4 + 5 unequal charges on the sphere S² with the inverse-cube repulsion 1/r³

9 classical particles lie on the unit sphere in ℝ³: 4 of kind A with charge q = 1 and 5 of kind B with charge q = 2. A pair at chord distance r has the energy qq′ times 1/r³. Enclose the lowest total energy E₀.

Bounds are rounded outwards (lower ones down, upper ones up). Unless stated otherwise, gaps come from the printed bounds, and shares of the gap are rounded so that they add up.

With t = x·y = 1 − r²/2, two unit charges have f(t) = 1/(2 − 2t)^(3/2). The zonal polynomials of S² are P₁ = t, P₂ = (3t² − 1)/2, P₃ = (5t³ − 3t)/2, P₄ = (35t⁴ − 30t² + 3)/8, … By the addition theorem, Σ_ij z_i z_j P_k(t_ij) ≥ 0 for any weights z.

First take z = q. Then any h = Σ c_k P_k ≤ f with c₁, c₂, … ≥ 0 gives E₀ ≥ [196c₀ − 24h(1)]/2, as Σq = 14 and Σq² = 24. That is the Delsarte–Yudin problem for M = 49/6 ≈ 8.167 equal particles. If their low multipoles vanished, a particle's partners would have Σ t^j = M⟨t^j⟩ − 1, with the uniform average ⟨t^j⟩, that is −1, 1.7222, −1, 0.6333, … The best h of degree m touches f at the nodes t of their Gauss or Radau rule, with weights w, and proves 12 Σ w f. The table uses the unrounded t and w.
m | t (w) | f(t) | lower bound
1 | −0.140 (7.17) | 0.2906 | 24.99
2 | −1 (1.65), 0.117 (5.52) | 0.1250, 0.4262 | 30.70
3 | −0.721 (2.83), 0.241 (4.33) | 0.1567, 0.5342 | 33.10

A single h touches f at the same t for all pairs, whatever their charges. Instead give pairs of the kinds a and b their own h_ab = c_ab + Σ G_k[a, b] P_k ≤ f. If the matrices G_k are positive semidefinite, each multipole term T_k = ½ Σ_ij q_i q_j G_k[a_i, a_j] P_k(t_ij) is nonnegative, and E is a constant plus Σ_pairs qq′(f − h_ab) + Σ T_k. A certificate of degree 3, checked in interval arithmetic, is
h_AA = 0.6964 + 1.186 P₁ + 0.896 P₂ + 0.421 P₃
h_AB = 0.6338 + 0.95 P₁ + 0.622 P₂ + 0.231 P₃
h_BB = 0.5658 + 0.761 P₁ + 0.432 P₂ + 0.127 P₃
The G_k pass an exact positivity test, with determinants 4.6×10⁻⁵, 0.00019, 0.00011. The constant is qq′c_ab for each pair, less ½q² Σ_k G_k[a, a] for each particle:
E₀ ≥ 6 × 0.6964 + 40 × 0.6338 + 40 × 0.5658 − 2 × 2.503 − 10 × 1.32 = 33.9564.

Semidefinite programs give the best certificates. The middle columns are the dual optimum's nearest shell with at least 0.05 partners, as t (partners), and are uncertified.
degree | A around A | A around B | B around B | lower bound | seconds
1 | −0.033 (3) | −0.107 (4) | −0.186 (4) | 25.10 | 0.09
2 | 0.271 (1.57) | 0.166 (3.43) | 0.044 (2.87) | 31.05 | 0.1
3 | 0.457 (1.12) | 0.314 (2.62) | 0.137 (2.34) | 33.968 | 0.2
4 | 0.452 (1.09) | 0.318 (2.6) | 0.143 (2.32) | 34.036 | 0.2
7 | 0.45 (1.6) | 0.326 (2.24) | 0.131 (2.65) | 34.051 | 0.4
14 | 0.446 (1.46) | 0.328 (2.33) | 0.129 (2.58) | 34.052 | 0.7

The best of 800 numerical descents (point group Cs) has its nearest pairs in these ranges (up to four in a row).
pairs | t (partners) | energy of all such pairs
A around A | 0.47 (1), −0.32 (0.5), −0.58 (1), −0.72 (0.5) | 2.571
A around B | 0.39 to 0.25 (2.4), 0.1 (0.2), −0.65 to −0.7 (0.8), −0.77 to −0.8 (0.6) | 18.722
B around B | 0.19 to 0.08 (2.4), −0.7 (0.8), −0.77 (0.8) | 12.947
So 34.052 ≤ E₀ ≤ 34.240. Relative to the upper bound, the gap is 3.3% with a single h of degree 3, and with matrices 27% at degree 1, 9.3% at 2, 0.79% at 3, 0.60% at 4, 0.55% at 7 and 0.55% at 14.

From unrounded values, the last gap comes from f − h on AB pairs (43%), T₃ (16%), T₂ (8%), T₄ (8%) and other terms, each no larger (25% in all). In the degree-14 certificate, the top eigenvectors of G₁, G₂, …, times the charges, weight a B 1.59, 1.36, 1.08, 0.47, −0.66 times as much as an A, against the charge ratio 2.